Raising a lower bound with batches of operators: 8 electrons in 7 orbitals of the molecule [SiH3]NC1=NN1 with its N2–C bond stretched to 3.40 Å

The molecule CH₅N₃Si (SMILES [SiH3]NC1=NN1, with its heavy atoms numbered from the left), with its N2–C bond stretched from 1.32 to 3.40 Å. Bond lengths in Å: C–N4 1.25; C–N5 1.39. We keep 8 electrons in 7 localized RHF/6-31G* orbitals, and freeze the other 38. Filled in the mean field: 1 = σ(C–N5), 2 = σ(N2–C), 3 = π(C–N4), 4 = sp(N2). Empty: 5 = σ*(N2–C–N5), 6 = π*(C–N4), 7 = σ*(C–N5).

Let a_p and b_p remove an up and a down electron from orbital p, and E_pq = a_p†a_q + b_p†b_q. Then H = Σ h_pq E_pq + ½ Σ (pq|rs) (E_pq E_rs − δ_qr E_ps) is defined by these rounded integrals, with h_pq = h_qp and (pq|rs) = (qp|rs) = (rs|pq). Any others are set to zero. That can drop small repulsion integrals, apart from their mean field, which we add to h. With that and the rounding, this H is only a model of the active space. Energies are in millihartree.
h11 = −3242, h22 = −2791, h33 = −2629, h44 = −2388, h55 = −2422, h66 = −2510, h77 = −2344, h12 = −178, h13 = 12, h14 = 1, h15 = −13, h17 = −173, h23 = −2, h24 = −17, h25 = 190, h27 = −83, h35 = 24, h36 = −244, h56 = −2, h57 = −16, h67 = −11
(11|11) = 681, (11|22) = 363, (11|33) = 367, (11|44) = 167, (11|55) = 278, (11|66) = 418, (11|77) = 626, (22|22) = 471, (22|33) = 322, (22|44) = 259, (22|55) = 332, (22|66) = 411, (22|77) = 409, (33|33) = 540, (33|44) = 136, (33|55) = 224, (33|66) = 493, (33|77) = 398, (44|44) = 716, (44|55) = 455, (44|66) = 151, (44|77) = 150, (55|55) = 433, (55|66) = 257, (55|77) = 278, (66|66) = 536, (66|77) = 467, (77|77) = 646
(12|12) = 32, (15|15) = 42, (17|17) = 147, (23|23) = 18, (25|25) = 122, (26|26) = 52, (27|27) = 35, (36|36) = 137, (45|45) = 37, (57|57) = 21, (67|67) = 24
(11|12) = 78, (11|15) = 88, (11|17) = −46, (11|25) = −71, (11|27) = 41, (11|36) = 61, (11|57) = −46, (22|12) = 22, (22|17) = 81, (22|25) = −114, (22|36) = 90, (22|57) = 18, (33|12) = 19, (33|15) = 33, (33|17) = 40, (33|25) = −76, (33|35) = 25, (33|36) = −67, (44|12) = −44, (44|15) = −85, (44|25) = 127, (44|35) = −25, (44|36) = 18, (44|57) = 17, (55|12) = −19, (55|15) = −44, (55|25) = 52, (55|35) = −15, (55|36) = 32, (66|12) = 37, (66|15) = 34, (66|17) = 76, (66|25) = −120, (66|35) = 19, (66|36) = 24, (77|12) = 66, (77|15) = 80, (77|25) = −110, (77|27) = 26, (77|36) = 78, (77|57) = −27
(12|15) = 17, (12|25) = −28, (12|27) = 24, (12|36) = 16, (12|57) = −17, (15|17) = −32, (15|25) = −35, (16|67) = 16, (17|25) = −45, (17|36) = 41, (17|57) = 31, (23|26) = 27, (24|45) = 18, (25|36) = −44, (26|56) = −24, (26|67) = 17, (27|57) = −17

E₀ is the lowest energy of this finite-basis H for 8 electrons with total spin 0. ⟨H⟩ is linear in the moments γ_pq = ⟨E_pq⟩ and Γ(pq|rs) = ⟨E_pq E_rs⟩ − δ_qr γ_ps, the spin-free one- and two-electron reduced density matrices (RDMs). As H is real, we can take the state to be real, with γ_pq = γ_qp and Γ(pq|rs) = Γ(rs|pq) = Γ(qp|sr). Minimizing ⟨H⟩ over all values of the moments that meet a chosen set of necessary conditions is a semidefinite program, and gives a lower bound (the variational 2-RDM method, or bootstrap).

Our operators are the excitations E_pq, the triplet excitations M_pq = √6 b_p†a_q, the singlet pairs S_pq = b_q a_p + b_p a_q, the triplet pairs T_pq = √6 a_q a_p, the hole pairs S† and T†, and c_p = √2 a_p and c†. The square roots only clear fractions. Averaging a state over all directions of its spin leaves γ and Γ unchanged, so we always do so, for trial states too. Then γ and Γ determine the averages of our operators' products, through ⟨a_p†a_q⟩ = γ_pq/2, ⟨a_p†b_r†b_s a_q⟩ = [2Γ(pq|rs) + Γ(ps|rq)]/6 and ⟨a_p†a_r†a_s a_q⟩ = [Γ(pq|rs) − Γ(ps|rq)]/6, and the same with a and b exchanged.

The N-representability conditions that we impose are:
- Sum rules, two for the number of electrons and one for the total spin: Σ γ_pp = 8, Σ_r Γ(pq|rr) = 7γ_pq and Σ_r Γ(pr|rq) = −2γ_pq.
- The square O†O has ⟨O†O⟩ ≥ 0 for every real combination O of the operators in a chosen basis, so that their moment matrix ⟨A†B⟩ is positive semidefinite. It has a block for each type of operator, and the constant 1 counts as type E. Complete blocks give the P (S, T), Q (S†, T†) and G (E, M) conditions.

For a cubic operator O, the three-body terms cancel in the anticommutator {O†, O} = O†O + OO†, which we take as its square. So ⟨{O†, O}⟩ ≥ 0 is one more condition on the same moments (Erdahl). Cubic operators in the basis get blocks of their own, with entries ⟨{A†, B}⟩. The blocks Ec and Ma hold the products E_pq c_r (spin 1/2) and M_pq a_r (spin 3/2), and if complete they give the T2 condition. Sc and Ta hold S_pq c_r (spin 1/2) and T_pq a_r (spin 3/2), and give T1. Not all are independent, as S_pq c_r + S_qr c_p + S_rp c_q = 0.

This H is small enough to diagonalize, so we do that first. To make a trial state, we take the main kets of the exact lowest state, and optimize and round their amplitudes. This trial state, which we don't normalize, gives an upper bound. In its kets, pq creates the singlet pair a_p†b_q† + a_q†b_p†, and pp creates a_p†b_p†.
ψ = 1000|11 22 33 44⟩ − 255|11 33 44 55⟩ − 172|11 22 44 66⟩ + 133|11 25 33 44⟩ − 89|12 33 44 55⟩ − 71|11 22 33 55⟩ − 70|22 33 44 77⟩ + 53|11 22 36 44⟩ + 52|11 25 36 44⟩ + 52|11 44 55 66⟩ − 45|22 33 44 55⟩ − 40|11 33 44 66⟩ + 33|17 25 33 44⟩ − 32|11 25 44 66⟩ − 25|11 36 44 55⟩ − 25|15 22 33 44⟩ − 24|11 24 33 55⟩ + 22|22 33 44 57⟩ + 20|33 44 55 77⟩ + 19|11 26 35 44⟩ − 19|11 33 44 57⟩ − 18|17 33 44 55⟩ − 17|17 22 36 44⟩ + 16|12 44 55 66⟩ − 14|11 33 44 77⟩ + 13|22 44 66 77⟩ − 12|25 33 44 77⟩ + 11|11 22 55 66⟩ + 10|17 22 33 44⟩ + 8|22 44 55 66⟩ − 7|12 36 44 55⟩ + 7|14 22 33 55⟩ − 7|17 25 44 66⟩ + 5|11 22 44 55⟩ − 5|11 23 44 55⟩ + 5|11 27 33 44⟩ + 5|15 22 44 66⟩ + 5|15 27 33 44⟩ + 5|17 36 44 55⟩ + 5|22 33 55 77⟩ − 5|25 36 44 77⟩ − 5|44 55 66 77⟩ + 4|11 24 55 66⟩ + 4|15 33 44 66⟩ − 4|22 44 57 66⟩ − 3|11 27 44 66⟩ + 3|11 33 55 66⟩ + 3|11 44 57 66⟩ − 3|13 26 44 55⟩ + 3|17 44 55 66⟩ − 3|22 36 44 77⟩ + 3|25 44 66 77⟩ + 3|33 44 66 77⟩ + 2|11 23 46 55⟩ − 2|15 33 44 77⟩ − 2|16 22 35 44⟩ + 2|22 36 44 57⟩ + 2|24 33 55 77⟩ − 2|26 35 44 77⟩ − 2|27 33 44 55⟩ + 2|36 44 55 77⟩ + |17 22 36 55⟩ − |17 24 33 55⟩
Its energy is U ≈ −13431.052, and its correlation energy, counted from its first ket, is 95. The orbitals hold 1.96, 1.82, 1.93, 1.99, 0.20, 0.08 and 0.02 electrons. By the gap we mean U minus the lower bound, and by a gain or loss a rise or fall of the lower bound. We also use E₀ to judge our progress and decide when to stop.

We start with every linear and quadratic operator in the basis. The bound is then −13444.49.

For a large molecule, one solve for each operator is too slow, so here we add batches of up to 8. A candidate is an operator or small group that would give its block a negative eigenvalue at the minimizer, and its square is that of the lowest eigenvector. In each round we shortlist up to 80 candidates, by cheap estimates that use ψ. Choices are made before rounding, and ties or very near ties are broken arbitrarily. Gains, losses and computed bounds follow from the rounded gaps, so a very small gain or loss shows as zero. Moments, matrix entries, weights and other diagnostics are each rounded from unrounded values, so they can disagree in the last digits, or show as zero when small. Numbers are computed in floating point unless they are called proved. Proved bounds are rounded outwards, and the windows between them come from the printed numbers, as do percentages. By the minimizer we mean the optimal moments, taken near their analytic centre if they aren't unique.

If a square averages to −v at the minimizer, forcing it up to zero should raise the bound by about kv²/2, where k is its stiffness. A new operator often gains more than that, since it allows other squares too. One extra solve gives the stiffness of every square: 1/k = gᵀ(∇²Φ)⁻¹g, where g is the gradient of that average with respect to the independent moments, and Φ = −μ Σ log det is the interior-point solver's barrier, summed over the blocks and scalar inequalities, at the central path's point with μ = gap/200.

Candidates can overlap, if they push the minimizer the same way. With C_ij = g_iᵀ(∇²Φ)⁻¹g_j, the overlap of two is C_ij/√(C_ii C_jj), and a batch's joint estimate is the maximum of w·v − wᵀCw/2 over weights w ≥ 0. We fill batches in several ways: by violation per operator, by estimate per operator, by whatever adds most to the joint estimate per operator, and by estimate within each of the two most promising blocks, if that gives a full batch that is new. To offset the factors √6, we divide the violations in blocks Ma and Ta by 1.5 before comparing them. We then solve again for each batch and keep the best. The gains of single candidates and pairs are shown only for comparison, and the pairs are mostly those with the lowest and highest overlaps.

The dual solution is a certificate: it writes ⟨H⟩ as the bound plus nonnegative terms, such as weighted squares. A term's slack is its value in ψ, so the slacks add up to the gap and show where the bound, or ψ, falls short. In a tight certificate, an operator's square can therefore have a large weight only if the operator nearly annihilates ψ. A certificate's split into squares isn't unique, so squares that we quote in different places can come from different splits.

Round 1. The gap is 13.44.
Slack in each block or other part of the certificate, leaving out any that rounds to zero: E 7.1, M 2.0, S 1.9, S† 2.2, T 0.1, T† 0.1.
Terms with most slack, taking at most one from each block: the square of E66 + 0.91 E77 + 0.9 E33 − 4.46 + … with weight 294 has 3.7; the square of S22† − 0.59 S25† + 0.46 S33† + 0.27 S17† + … with weight 45 has 1.0.
The candidates in any of the batches:
add | lowest eigenvector of the enlarged matrix | eigenvalue −v | eigenvector's square in ψ | k | kv²/2 | gain
E26c3, E62c3 | E26c3 + 0.1 E62c3 | −0.040 | 0.022 | 550 | 0.44 | 0.52
M53a6 | M53a6 | −0.025 | 0.0085 | 190 | 0.06 | 0.12
S13c7 | S13c7 | −0.0035 | 0.0083 | 1100 | 0.01 | 0.01
S22c6, S25c6, S33c6, S55c6 | 0.6 S22c6 − 0.6 S33c6 − 0.4 S25c6 + 0.1 S55c6 | −0.10 | 0.042 | 190 | 1.0 | 1.12
S26c3 | S26c3 | −0.044 | 0.0076 | 810 | 0.78 | 0.91
S26c3, S56c3 | 0.9 S26c3 − 0.4 S56c3 | −0.067 | 0.0047 | 820 | 1.8 | 1.46
S37c1 | S37c1 | −0.012 | 0.0085 | 960 | 0.07 | 0.09
T12a7 | T12a7 | −0.018 | 0.0001 | 1100 | 0.18 | 0.22
Some pairs of them:
one | other | overlap | gain from both
E26c3, E62c3 | T12a7 | 0.27 | 0.60
M53a6 | S26c3 | 0.37 | 0.91
S26c3 | T12a7 | −0.28 | 1.40
S26c3, S56c3 | S37c1 | −0.04 | 1.49
The batches:
filled by | candidates | sum of estimates | joint estimate | gain
most violated | S26c3; S22c6, S25c6, S33c6, S55c6; E26c3, E62c3; M53a6 | 2.28 | 2.2 | 2.11
highest estimates | S26c3, S56c3; S22c6, S25c6, S33c6, S55c6; E26c3, E62c3 | 3.24 | 3.5 | 2.79
best joint estimate | S26c3, S56c3; S22c6, S25c6, S33c6, S55c6; T12a7; M53a6 | 3.04 | 3.8 | 3.14
block Sc only | S26c3, S56c3; S22c6, S25c6, S33c6, S55c6; S37c1; S13c7 | 2.88 | 3.4 | 2.81
We keep M53a6, S22c6, S25c6, S26c3, S33c6, S55c6, S56c3 and T12a7.

Round 2. The gap is 10.30.
The candidates in any of the batches:
add | eigenvector | −v | in ψ | k | kv²/2 | gain
M23a6, M32a3, M62a3 | 0.7 M53a6 + 0.6 M23a6 + 0.4 M32a3 + 0.08 M62a3 | −0.027 | 0.012 | 340 | 0.12 | 0.18
M32a6, M33a5, M63a5 | 0.7 M53a6 + 0.7 M33a5 + 0.2 M63a5 − 0.1 M32a6 | −0.056 | 0.0090 | 110 | 0.17 | 0.24
M33a5, M63a5 | 0.8 M53a6 + 0.6 M33a5 + 0.2 M63a5 | −0.045 | 0.0094 | 120 | 0.12 | 0.20
M33a6 | 0.8 M53a6 − 0.6 M33a6 | −0.027 | 0.0067 | 440 | 0.16 | 0.22
M55a6 | M53a6 + 0.3 M55a6 | −0.017 | 0.017 | 290 | 0.04 | 0.07
M65a6 | 0.9 M53a6 + 0.4 M65a6 | −0.014 | 0.016 | 170 | 0.02 | 0.04
S22c3, S66c3 | 0.9 S66c3 − 0.3 S25c6 + 0.2 S33c6 − 0.1 S26c3 + … | −0.066 | 0.020 | 350 | 0.76 | 0.96
S27c6 | 0.7 S33c6 − 0.5 S22c6 + 0.5 S25c6 + 0.2 S27c6 + … | −0.014 | 0.024 | 890 | 0.09 | 0.16
S35c6 | 0.7 S33c6 + 0.5 S35c6 − 0.4 S22c6 + 0.3 S25c6 + … | −0.019 | 0.0087 | 520 | 0.09 | 0.19
S36c2, S66c2 | 0.8 S26c3 + 0.5 S36c2 − 0.3 S56c3 + 0.1 S66c2 + … | −0.014 | 0.0068 | 3300 | 0.32 | 0.48
S36c5 | 0.6 S33c6 − 0.4 S56c3 − 0.4 S36c5 − 0.4 S22c6 + … | −0.014 | 0.0083 | 980 | 0.10 | 0.19
S56c2 | 0.5 S25c6 + 0.5 S33c6 − 0.5 S26c3 + 0.3 S56c2 + … | −0.0029 | 0.011 | 4400 | 0.02 | 0.06
S67c3 | 0.8 S26c3 + 0.6 S67c3 − 0.1 S25c6 − 0.09 S33c6 + … | −0.016 | 0.0094 | 600 | 0.08 | 0.11
T15a7 | T15a7 + 0.2 T12a7 | −0.0076 | 0.00001 | 1400 | 0.04 | 0.06
Some pairs of them:
one | other | overlap | gain from both
M32a6, M33a5, M63a5 | S35c6 | −0.32 | 0.51
M33a5, M63a5 | M65a6 | 0.88 | 0.20
S27c6 | S56c2 | 0.15 | 0.21
S35c6 | S36c5 | 0.99 | 0.19
The batches:
filled by | candidates | sum of estimates | joint estimate | gain
most violated | S22c3, S66c3; S35c6; M33a6; S67c3; M33a5, M63a5; S36c5 | 1.31 | 1.1 | 1.49
highest estimates | S22c3, S66c3; M33a6; S36c2, S66c2; S36c5; S35c6; S27c6 | 1.52 | 1.4 | 2.07
best joint estimate | S22c3, S66c3; S36c2, S66c2; S36c5; T15a7; S56c2; M65a6 | 1.26 | 1.5 | 2.16
block Sc only | S22c3, S66c3; S36c2, S66c2; S36c5; S35c6; S27c6; S67c3 | 1.44 | 1.3 | 2.13
block Ma only | M33a6; M32a6, M33a5, M63a5; M23a6, M32a3, M62a3; M55a6 | 0.49 | 0.36 | 0.86
We keep M65a6, S22c3, S36c2, S36c5, S56c2, S66c2, S66c3 and T15a7.

Round 3. The gap is 8.14.
Slack by part: E 4.2, M 1.1, S 0.8, S† 1.0, T† 0.4, Sc 0.6.
Terms with most slack: the square of E77 + 0.95 E11 + 0.81 E66 − 4.18 + … with weight 265 has 2.2.
The candidates in any of the batches:
add | eigenvector | −v | in ψ | k | kv²/2 | gain
M22a3, M33a6 | 0.7 M33a6 − 0.6 M53a6 − 0.2 M65a6 + 0.2 M22a3 | −0.019 | 0.011 | 520 | 0.09 | 0.14
M22a3, M33a6, M63a6 | 0.7 M33a6 − 0.6 M53a6 + 0.3 M63a6 − 0.2 M65a6 + … | −0.023 | 0.010 | 490 | 0.13 | 0.20
M22a4, M24a5, M51a4, M52a4 | 0.9 M24a5 − 0.4 M22a4 + 0.2 M52a4 − 0.08 M51a4 + … | −0.020 | 0.012 | 740 | 0.15 | 0.18
M43a6 | 0.7 M53a6 − 0.7 M43a6 + 0.3 M65a6 | −0.016 | 0.010 | 140 | 0.02 | 0.02
M63a5 | 0.8 M53a6 + 0.6 M65a6 + 0.1 M63a5 | −0.015 | 0.0052 | 390 | 0.04 | 0.04
S17c6 | 0.6 S66c3 − 0.5 S25c6 − 0.4 S33c6 + 0.4 S17c6 + … | −0.0092 | 0.013 | 1500 | 0.06 | 0.12
S23c5 | 0.8 S66c3 − 0.4 S25c6 + 0.4 S23c5 − 0.3 S56c2 + … | −0.019 | 0.013 | 1300 | 0.23 | 0.35
S25c3 | 0.8 S66c3 − 0.5 S25c3 − 0.2 S56c2 + 0.2 S33c6 + … | −0.039 | 0.016 | 310 | 0.24 | 0.34
S26c7 | 0.6 S25c6 + 0.5 S33c6 − 0.4 S22c6 − 0.1 S26c7 + … | −0.0050 | 0.014 | 4900 | 0.06 | 0.12
S27c6 | 0.6 S25c6 + 0.5 S33c6 − 0.4 S22c6 + 0.2 S27c6 + … | −0.0076 | 0.017 | 1700 | 0.05 | 0.12
S35c2 | 0.8 S66c3 + 0.3 S33c6 + 0.3 S35c2 + 0.2 S25c6 + … | −0.011 | 0.0082 | 1600 | 0.10 | 0.24
S36c7 | 0.9 S26c3 − 0.3 S36c7 + 0.3 S36c2 − 0.1 S56c3 + … | −0.0072 | 0.0089 | 2000 | 0.05 | 0.11
S37c6 | 0.7 S36c2 + 0.6 S37c6 + 0.2 S56c2 + 0.2 S26c3 + … | −0.0089 | 0.014 | 700 | 0.03 | 0.04
S57c3 | 0.6 S33c6 + 0.5 S66c3 − 0.3 S56c3 + 0.1 S57c3 + … | −0.0027 | 0.0058 | 3100 | 0.01 | 0.04
S67c3 | 0.7 S67c3 + 0.6 S26c3 − 0.3 S36c2 − 0.2 S56c2 + … | −0.018 | 0.013 | 430 | 0.07 | 0.10
Some pairs of them:
one | other | overlap | gain from both
S17c6 | S57c3 | −0.15 | 0.17
S23c5 | S25c3 | 0.90 | 0.41
S25c3 | S35c2 | 0.85 | 0.41
S26c7 | S67c3 | 0.29 | 0.17
The batches:
filled by | candidates | sum of estimates | joint estimate | gain
most violated | S25c3; S23c5; S67c3; S35c2; M43a6; M63a5; S17c6; S37c6 | 0.79 | 0.43 | 0.77
highest estimates | S25c3; S23c5; S35c2; S67c3; S17c6; S26c7; S36c7; S27c6 | 0.86 | 0.37 | 0.73
best joint estimate | S25c3; M63a5; S67c3; S17c6; M22a3, M33a6, M63a6; S57c3 | 0.55 | 0.50 | 0.84
block Ma only | M22a3, M33a6; M63a5; M22a4, M24a5, M51a4, M52a4; M43a6 | 0.30 | 0.24 | 0.34
We keep M22a3, M33a6, M63a5, M63a6, S17c6, S25c3, S57c3 and S67c3.

Round 4. The gap is 7.30.
The candidates in any of the batches:
add | eigenvector | −v | in ψ | k | kv²/2 | gain
M12a6, M22a6, M52a6 | 0.6 M22a6 − 0.5 M63a6 − 0.4 M22a3 − 0.3 M33a6 + … | −0.024 | 0.022 | 480 | 0.14 | 0.15
M21a4, M22a4, M24a5, M52a4 | 0.7 M24a5 − 0.6 M22a4 + 0.2 M21a4 + 0.1 M65a6 + … | −0.013 | 0.012 | 1000 | 0.08 | 0.11
M43a6 | 0.7 M43a6 − 0.6 M53a6 − 0.3 M65a6 − 0.1 M63a5 + … | −0.018 | 0.0034 | 130 | 0.02 | 0.02
M52a3 | 0.8 M33a6 + 0.5 M22a3 + 0.3 M63a6 + 0.05 M52a3 + … | −0.0070 | 0.013 | 890 | 0.02 | 0.05
S12c6 | 0.8 S66c3 − 0.4 S25c6 + 0.2 S17c6 − 0.2 S12c6 + … | −0.0023 | 0.013 | 4400 | 0.01 | 0.04
S12c7, S27c1, S55c7 | 0.7 S12c7 − 0.7 S27c1 + 0.1 S26c3 − 0.1 S55c7 + … | −0.023 | 0.0013 | 1400 | 0.37 | 0.26
S13c7 | 0.6 S13c7 − 0.5 S33c6 − 0.4 S66c3 + 0.3 S22c6 + … | −0.0059 | 0.0063 | 1600 | 0.03 | 0.03
S17c3 | 0.7 S66c3 + 0.4 S17c3 + 0.3 S33c6 − 0.3 S26c3 + … | −0.0063 | 0.0078 | 1200 | 0.02 | 0.03
S23c5 | 0.7 S25c6 + 0.5 S56c2 − 0.4 S66c3 − 0.2 S23c5 + … | −0.0038 | 0.011 | 3900 | 0.03 | 0.07
S27c6 | 0.5 S17c6 + 0.5 S66c3 + 0.4 S33c6 + 0.3 S27c6 + … | −0.0068 | 0.015 | 1700 | 0.04 | 0.06
S35c2 | 0.7 S25c6 + 0.5 S56c2 − 0.3 S66c3 + 0.2 S35c2 + … | −0.0036 | 0.010 | 4500 | 0.03 | 0.07
S37c6 | 0.6 S36c2 + 0.5 S37c6 − 0.4 S67c3 + 0.2 S26c3 + … | −0.0076 | 0.0088 | 530 | 0.02 | 0.02
S66c5 | 0.8 S26c3 + 0.5 S36c5 − 0.2 S56c3 + 0.06 S66c5 + … | −0.0066 | 0.010 | 1500 | 0.03 | 0.07
Some pairs of them:
one | other | overlap | gain from both
M21a4, M22a4, M24a5, M52a4 | S37c6 | 0.00 | 0.13
S12c6 | S12c7, S27c1, S55c7 | −0.16 | 0.33
S13c7 | S17c3 | 0.59 | 0.05
S23c5 | S35c2 | 1.00 | 0.07
The batches:
filled by | candidates | sum of estimates | joint estimate | gain
most violated | M43a6; S12c7, S27c1, S55c7; S37c6; S27c6; S66c5; S17c3 | 0.50 | 0.48 | 0.53
highest estimates | S12c7, S27c1, S55c7; M12a6, M22a6, M52a6; S27c6; S66c5 | 0.58 | 0.55 | 0.52
best joint estimate | S12c7, S27c1, S55c7; M12a6, M22a6, M52a6; S12c6; M43a6 | 0.54 | 0.59 | 0.52
block Sc only | S12c7, S27c1, S55c7; S27c6; S66c5; S35c2; S23c5; S13c7 | 0.53 | 0.46 | 0.51
block Ma only | M12a6, M22a6, M52a6; M21a4, M22a4, M24a5, M52a4; M52a3 | 0.24 | 0.26 | 0.27
We keep M43a6, S12c7, S17c3, S27c1, S27c6, S37c6, S55c7 and S66c5. Since M43a6 puts an electron into the nearly full sp(N2), and its adjoint puts an electron into the nearly full π(C–N4), both nearly annihilate ψ, and its square averages to only 0.0022 there. The new certificate has M43a6 in the square of M53a6 − 0.72 M43a6 − 0.5 M33a6 + 0.34 M65a6 + …, with weight 1.2.

Round 5. The gap is 6.77.
The candidates in any of the batches:
add | eigenvector | −v | in ψ | k | kv²/2 | gain
M12a6, M22a6, M52a6 | 0.6 M22a6 − 0.4 M22a3 − 0.4 M33a6 − 0.3 M63a6 + … | −0.019 | 0.022 | 480 | 0.09 | 0.11
M21a4, M22a4, M24a5, M52a4 | 0.7 M24a5 − 0.6 M22a4 + 0.3 M21a4 + 0.1 M65a6 + … | −0.0094 | 0.012 | 1000 | 0.04 | 0.06
M35a6 | 0.8 M53a6 − 0.4 M33a6 − 0.3 M43a6 + 0.03 M35a6 + … | −0.0028 | 0.0051 | 2000 | 0.01 | 0.02
S12c6 | 0.7 S66c3 − 0.4 S25c6 + 0.3 S17c6 − 0.2 S12c6 + … | −0.0029 | 0.011 | 4500 | 0.02 | 0.04
S23c5 | 0.7 S25c6 + 0.4 S56c2 − 0.3 S23c5 + 0.2 S33c6 + … | −0.0038 | 0.011 | 3600 | 0.03 | 0.07
S23c7 | 0.6 S66c3 + 0.5 S33c6 − 0.3 S22c6 − 0.3 S23c7 + … | −0.0045 | 0.013 | 2000 | 0.02 | 0.05
S25c7 | 0.7 S12c7 − 0.6 S27c1 + 0.4 S25c7 + 0.1 S67c3 + … | −0.0087 | 0.0052 | 1900 | 0.07 | 0.13
S27c3 | 0.8 S66c3 + 0.5 S27c3 − 0.2 S17c3 + 0.2 S56c2 + … | −0.010 | 0.017 | 790 | 0.04 | 0.06
S27c5 | 0.6 S12c7 − 0.6 S27c1 − 0.4 S27c5 + 0.2 S37c6 + … | −0.0073 | 0.0042 | 2800 | 0.07 | 0.13
S33c1, S66c1 | 0.5 S27c1 + 0.5 S66c1 − 0.3 S12c7 + 0.3 S36c5 + … | −0.018 | 0.017 | 680 | 0.11 | 0.16
S35c2 | 0.7 S25c6 + 0.4 S56c2 + 0.3 S33c6 + 0.2 S35c2 + … | −0.0037 | 0.011 | 4000 | 0.03 | 0.07
S37c2 | 0.5 S66c3 + 0.4 S22c6 − 0.4 S37c2 − 0.4 S33c6 + … | −0.0069 | 0.024 | 950 | 0.02 | 0.06
S77c3 | 0.7 S17c6 − 0.5 S66c3 + 0.3 S27c6 − 0.2 S77c3 + … | −0.0060 | 0.014 | 1700 | 0.03 | 0.04
Some pairs of them:
one | other | overlap | gain from both
S12c6 | S77c3 | −0.13 | 0.10
S23c5 | S35c2 | 1.00 | 0.07
S25c7 | S27c5 | 0.79 | 0.14
S25c7 | S33c1, S66c1 | 0.05 | 0.28
The batches:
filled by | candidates | sum of estimates | joint estimate | gain
most violated | S27c3; S33c1, S66c1; S25c7; S27c5; S37c2; S77c3; S23c7 | 0.36 | 0.21 | 0.41
highest estimates | S27c5; S25c7; S33c1, S66c1; S27c3; S77c3; S35c2; S23c5 | 0.38 | 0.23 | 0.44
best joint estimate | S27c5; S33c1, S66c1; M12a6, M22a6, M52a6; S77c3; S12c6 | 0.32 | 0.29 | 0.45
block Ma only | M12a6, M22a6, M52a6; M21a4, M22a4, M24a5, M52a4; M35a6 | 0.14 | 0.14 | 0.18
We keep M12a6, M22a6, M52a6, S12c6, S27c5, S33c1, S66c1 and S77c3.

Round 6. The gap is 6.32.
The candidates in any of the batches:
add | eigenvector | −v | in ψ | k | kv²/2 | gain
M21a3, M42a6, M72a6 | 0.7 M22a6 − 0.4 M22a3 + 0.4 M52a6 − 0.3 M12a6 + … | −0.012 | 0.022 | 620 | 0.04 | 0.07
S11c7 | 0.6 S11c7 − 0.6 S12c7 − 0.2 S66c1 − 0.2 S37c6 + … | −0.0042 | 0.0053 | 2200 | 0.02 | 0.03
S13c7 | 0.8 S13c7 + 0.3 S27c1 + 0.3 S17c3 − 0.3 S12c7 + … | −0.0052 | 0.0056 | 2100 | 0.03 | 0.05
S15c6 | 0.8 S17c6 − 0.3 S15c6 + 0.3 S27c6 − 0.2 S25c6 + … | −0.0042 | 0.011 | 3100 | 0.03 | 0.05
S16c3 | 0.6 S26c3 − 0.5 S16c3 − 0.4 S56c3 − 0.3 S67c3 + … | −0.0064 | 0.0045 | 860 | 0.02 | 0.06
S16c3, S33c7 | 0.5 S26c3 − 0.5 S67c3 − 0.5 S16c3 − 0.3 S56c3 + … | −0.010 | 0.0059 | 750 | 0.04 | 0.10
S22c1 | 0.7 S66c1 + 0.4 S67c3 + 0.3 S66c2 + 0.05 S22c1 + … | −0.013 | 0.031 | 600 | 0.05 | 0.06
S27c3 | 0.7 S66c3 + 0.5 S27c3 − 0.3 S17c6 + 0.1 S56c2 + … | −0.0050 | 0.021 | 1100 | 0.01 | 0.04
S37c1 | 0.8 S37c1 + 0.3 S17c3 − 0.3 S27c1 + 0.3 S12c7 + … | −0.0049 | 0.0045 | 2200 | 0.03 | 0.05
S37c2 | 0.4 S17c6 + 0.4 S37c2 − 0.4 S22c6 + 0.4 S25c6 + … | −0.0048 | 0.021 | 1500 | 0.02 | 0.05
S55c1 | 0.7 S66c1 + 0.4 S67c3 + 0.3 S36c5 − 0.1 S55c1 + … | −0.0074 | 0.026 | 640 | 0.02 | 0.03
T12a6, T15a6, T16a7, T26a7 | 0.8 T16a7 + 0.4 T15a6 + 0.3 T26a7 + 0.1 T12a6 + … | −0.013 | 0.011 | 760 | 0.06 | 0.07
T13a7 | 0.7 T15a7 + 0.7 T13a7 + 0.2 T12a7 | −0.0045 | 0.0024 | 1200 | 0.01 | 0.02
T14a7 | 0.8 T12a7 − 0.4 T15a7 − 0.4 T14a7 | −0.0012 | 0.00050 | 2900 | <0.01 | 0.01
T25a7 | 0.9 T12a7 + 0.3 T15a7 − 0.2 T25a7 | −0.0012 | 0.00076 | 5600 | <0.01 | 0.02
T36a7 | 0.7 T15a7 + 0.7 T12a7 − 0.2 T36a7 | −0.00066 | 0.00018 | 4500 | <0.01 | 0.01
Some pairs of them:
one | other | overlap | gain from both
S11c7 | T14a7 | 0.08 | 0.04
S13c7 | S37c1 | 0.91 | 0.05
S16c3 | S22c1 | −0.09 | 0.13
S22c1 | S55c1 | 0.91 | 0.06
The batches:
filled by | candidates | sum of estimates | joint estimate | gain
most violated | S22c1; S55c1; S16c3; S13c7; S27c3; S37c1; S37c2; S11c7 | 0.20 | 0.12 | 0.27
highest estimates | S22c1; S13c7; S15c6; S37c1; S16c3, S33c7; S11c7; S55c1 | 0.22 | 0.13 | 0.33
best joint estimate | S22c1; S37c1; S16c3; S15c6; T13a7; M21a3, M42a6, M72a6 | 0.18 | 0.15 | 0.30
block Ta only | T12a6, T15a6, T16a7, T26a7; T13a7; T25a7; T14a7; T36a7 | 0.07 | 0.08 | 0.14
We keep S11c7, S13c7, S15c6, S16c3, S22c1, S33c7, S37c1 and S55c1.

Round 7. The gap is 5.99.
Slack by part: E 3.0, M 0.6, S 0.3, S† 0.6, T† 0.1, Ma 0.2, Sc 1.2.
The candidates in any of the batches:
add | eigenvector | −v | in ψ | k | kv²/2 | gain
M11a3 | 0.6 M22a6 − 0.4 M22a3 − 0.3 M33a6 − 0.2 M11a3 + … | −0.0035 | 0.017 | 1100 | 0.01 | 0.03
M21a3, M21a6, M32a5 | 0.6 M22a6 − 0.4 M22a3 − 0.3 M33a6 + 0.3 M52a6 + … | −0.010 | 0.016 | 800 | 0.04 | 0.08
M35a6 | 0.8 M53a6 − 0.4 M33a6 − 0.3 M43a6 + 0.03 M35a6 + … | −0.0026 | 0.0061 | 2200 | 0.01 | 0.03
M42a6 | 0.7 M22a6 − 0.4 M43a6 + 0.3 M52a6 − 0.1 M42a6 + … | −0.0044 | 0.019 | 700 | 0.01 | 0.01
M53a5 | 0.6 M22a6 − 0.5 M43a6 − 0.3 M63a6 − 0.2 M53a5 + … | −0.0038 | 0.017 | 770 | 0.01 | 0.02
M55a6 | 0.7 M53a6 + 0.4 M55a6 + 0.3 M65a6 − 0.2 M52a6 + … | −0.0055 | 0.011 | 350 | 0.01 | 0.01
S15c7 | 0.5 S15c7 + 0.5 S13c7 − 0.5 S37c1 + 0.4 S11c7 + … | −0.0045 | 0.0047 | 1400 | 0.01 | 0.04
S22c7 | 0.6 S11c7 − 0.5 S22c7 − 0.4 S27c1 − 0.3 S27c5 + … | −0.0070 | 0.013 | 2100 | 0.05 | 0.10
S23c5 | 0.5 S13c7 − 0.4 S37c1 + 0.4 S25c6 − 0.2 S23c5 + … | −0.0036 | 0.0073 | 3200 | 0.02 | 0.05
S33c2 | 0.7 S67c3 + 0.4 S66c1 + 0.2 S16c3 + 0.04 S33c2 + … | −0.0030 | 0.010 | 2300 | 0.01 | 0.04
S33c5 | 0.5 S36c2 + 0.4 S67c3 + 0.4 S37c6 + 0.07 S33c5 + … | −0.0023 | 0.0078 | 13000 | 0.03 | 0.07
S34c6 | 0.6 S25c6 − 0.3 S66c3 + 0.3 S33c6 + 0.2 S34c6 + … | −0.0030 | 0.012 | 730 | <0.01 | 0.01
S35c2 | 0.5 S13c7 − 0.4 S37c1 + 0.4 S25c6 + 0.2 S35c2 + … | −0.0035 | 0.0068 | 3500 | 0.02 | 0.05
S57c1 | 0.6 S57c1 + 0.6 S37c1 − 0.5 S13c7 − 0.1 S17c6 + … | −0.0048 | 0.0063 | 1300 | 0.01 | 0.03
S57c6 | 0.8 S17c6 − 0.3 S25c6 + 0.3 S27c6 + 0.03 S57c6 + … | −0.0017 | 0.0089 | 9800 | 0.01 | 0.03
S77c1 | 0.8 S27c1 − 0.3 S12c7 − 0.3 S11c7 + 0.2 S77c1 + … | −0.0014 | 0.0043 | 14000 | 0.01 | 0.04
T13a7 | 0.7 T15a7 + 0.6 T13a7 + 0.4 T12a7 | −0.0031 | 0.0017 | 1800 | 0.01 | 0.02
Some pairs of them:
one | other | overlap | gain from both
M11a3 | M21a3, M21a6, M32a5 | 0.76 | 0.08
M11a3 | M35a6 | −0.10 | 0.05
M53a5 | S57c1 | 0.00 | 0.05
S23c5 | S35c2 | 1.00 | 0.05
The batches:
filled by | candidates | sum of estimates | joint estimate | gain
most violated | S22c7; S57c1; S15c7; M55a6; S23c5; S35c2; S34c6; S33c2 | 0.13 | 0.10 | 0.30
highest estimates | S22c7; S33c5; S35c2; S23c5; S57c1; S15c7; S77c1; S57c6 | 0.16 | 0.13 | 0.42
best joint estimate | S22c7; S33c5; S15c7; S57c6; M21a3, M21a6, M32a5; T13a7 | 0.15 | 0.15 | 0.35
block Ma only | M21a3, M21a6, M32a5; M35a6; M11a3; M42a6; M53a5; M55a6 | 0.09 | 0.05 | 0.16
We keep S15c7, S22c7, S23c5, S33c5, S35c2, S57c1, S57c6 and S77c1.

Round 8. The gap is 5.57.
Terms with most slack: the square of E77 + 0.93 E11 + 0.84 E66 − 4.17 + … with weight 205 has 1.5; the square of S17c6 − 0.83 S25c6 + 0.57 S26c3 + 0.56 S66c3 + … with weight 15 has 0.34.
The candidates in any of the batches:
add | eigenvector | −v | in ψ | k | kv²/2 | gain
M21a3, M24a6, M32a5, M55a6 | 0.5 M22a6 + 0.4 M52a6 − 0.4 M22a3 − 0.3 M33a6 + … | −0.010 | 0.020 | 620 | 0.03 | 0.07
M32a6 | 0.6 M53a6 − 0.6 M33a6 + 0.3 M65a6 − 0.05 M32a6 + … | −0.0014 | 0.0088 | 5300 | 0.01 | 0.02
M35a6 | 0.8 M53a6 − 0.4 M33a6 − 0.2 M43a6 + 0.03 M35a6 + … | −0.0022 | 0.0068 | 3300 | 0.01 | 0.03
M42a6 | 0.7 M22a6 + 0.4 M52a6 − 0.3 M22a3 − 0.1 M42a6 + … | −0.0031 | 0.021 | 800 | <0.01 | 0.01
M44a6 | 0.6 M43a6 − 0.5 M53a6 + 0.4 M22a6 + 0.4 M44a6 + … | −0.0036 | 0.0060 | 560 | <0.01 | 0.01
M55a6 | 0.5 M43a6 − 0.5 M53a6 − 0.4 M55a6 + 0.3 M52a6 + … | −0.0037 | 0.013 | 420 | <0.01 | 0.01
S13c6 | 0.4 S13c6 − 0.4 S36c5 + 0.4 S36c2 + 0.3 S11c7 + … | −0.0036 | 0.0045 | 3600 | 0.02 | 0.08
S16c7, S67c1, S67c2 | 0.6 S16c7 − 0.6 S67c1 − 0.4 S67c2 − 0.2 S27c6 + … | −0.010 | 0.0087 | 1800 | 0.09 | 0.15
S36c1 | 0.4 S36c1 + 0.4 S36c5 − 0.3 S36c2 − 0.3 S11c7 + … | −0.0034 | 0.0045 | 5600 | 0.03 | 0.08
S55c3 | 0.6 S25c6 + 0.5 S33c6 − 0.4 S22c6 + 0.1 S55c3 + … | −0.0022 | 0.0093 | 6000 | 0.01 | 0.04
S57c2 | 0.6 S27c1 + 0.4 S27c5 + 0.3 S22c7 + 0.3 S57c2 + … | −0.0019 | 0.0056 | 8800 | 0.02 | 0.05
S67c1, S67c2 | 0.9 S67c1 + 0.3 S67c2 + 0.2 S17c6 + 0.1 S57c1 + … | −0.0049 | 0.0055 | 6100 | 0.07 | 0.15
S77c2 | 0.6 S57c1 + 0.4 S12c7 − 0.4 S77c1 − 0.2 S77c2 + … | −0.0038 | 0.0045 | 7200 | 0.05 | 0.08
S77c6 | 0.6 S25c6 − 0.6 S17c6 + 0.3 S33c6 − 0.015 S77c6 + … | −0.0014 | 0.0080 | 17000 | 0.02 | 0.05
T13a7 | 0.8 T15a7 + 0.5 T13a7 + 0.4 T12a7 | −0.0021 | 0.0014 | 1900 | <0.01 | 0.01
Some pairs of them:
one | other | overlap | gain from both
M35a6 | S55c3 | −0.11 | 0.07
M44a6 | M55a6 | 0.89 | 0.01
S13c6 | S36c1 | 0.98 | 0.08
S36c1 | S77c2 | 0.12 | 0.14
The batches:
filled by | candidates | sum of estimates | joint estimate | gain
most violated | S77c2; S13c6; S36c1; S16c7, S67c1, S67c2; M55a6; M44a6 | 0.19 | 0.16 | 0.31
highest estimates | S77c2; S67c1, S67c2; S36c1; S13c6; S57c2; S77c6; S55c3 | 0.22 | 0.16 | 0.45
best joint estimate | S77c2; S67c1, S67c2; S36c1; S77c6; M35a6; S55c3; T13a7 | 0.19 | 0.18 | 0.42
block Ma only | M35a6; M21a3, M24a6, M32a5, M55a6; M32a6; M42a6; M44a6 | 0.05 | 0.04 | 0.12
We keep S13c6, S36c1, S55c3, S57c2, S67c1, S67c2, S77c2 and S77c6.

With 64 operators added, the bound is −13436.17 and the gap is 5.12. We stop here to keep the program small.

To judge what completing one block would gain, we can add up kv²/2 over the negative eigenvectors that it would have at the last minimizer:
block | lowest eigenvalue | Σ kv²/2 | gain
Ma | −0.029 | 0.76 | 1.71
Sc | −0.040 | 0.43 | 1.05
Ta | −0.010 | 0.11 | 0.23
Completing every cubic block would leave a gap of 0.627.

Call an orbital full if it holds over 1.5 electrons in ψ, empty if under 0.5, and otherwise half-full. This is what the bound loses when a whole class of operators is taken out of the basis, leaving aside the constant and any linear operators:
block | takes electrons from | puts them into | operators | loss
Ma | empty, full | full | 4 | 0.15
Ma | full, full | full | 1 | 0.10
Ma | empty, full | empty | 4 | 0.16
Ma | empty, empty | empty | 1 | 0.03
Sc | empty, full, full | – | 20 | 5.06
Sc | empty, empty, full | – | 24 | 4.00
Sc | full, full, full | – | 3 | 0.90
Sc | empty, empty, empty | – | 5 | 0.51
Ta | empty, full, full | – | 1 | 0.01
Ta | empty, empty, full | – | 1 | 0.01

The sum-of-squares certificate for the conditions that we chose, rounded to rational numbers and verified in exact arithmetic, proves E₀ ≥ −13436.17. These are some of its main squares:
weight | operator | slack
237 | E77 + 0.97 E11 + 0.7 E66 − 3.84 + … | 1.2
345 | S37c1 + 0.97 S17c3 + 0.94 S13c7 + … | 0.004
337 | S36c1 + 0.99 S13c6 + 0.99 S16c3 + … | 0.001
336 | S23c5 + S25c3 + S35c2 + … | 0.0003
66 | S26c3 + 0.4 S36c2 − 0.34 S56c3 + 0.22 S12c7 + … | 0.1
38 | S67c1 + 0.44 S17c6 + 0.34 S67c2 + 0.3 S25c6 + … | 0.3
Since S67c1 takes an electron from the nearly empty σ*(C–N5), and its adjoint puts an electron into the nearly full σ(C–N5), both nearly annihilate ψ, and its square averages to only 0.043 there.

With the trial state, we have proved −13436.17 ≤ E₀ ≤ −13431.05, a window of 5.12, or 5.4% of ψ's correlation energy. Our earlier diagonalization gave E₀ ≈ −13431.32, so the lower bound is off by 4.85 and the upper by 0.27.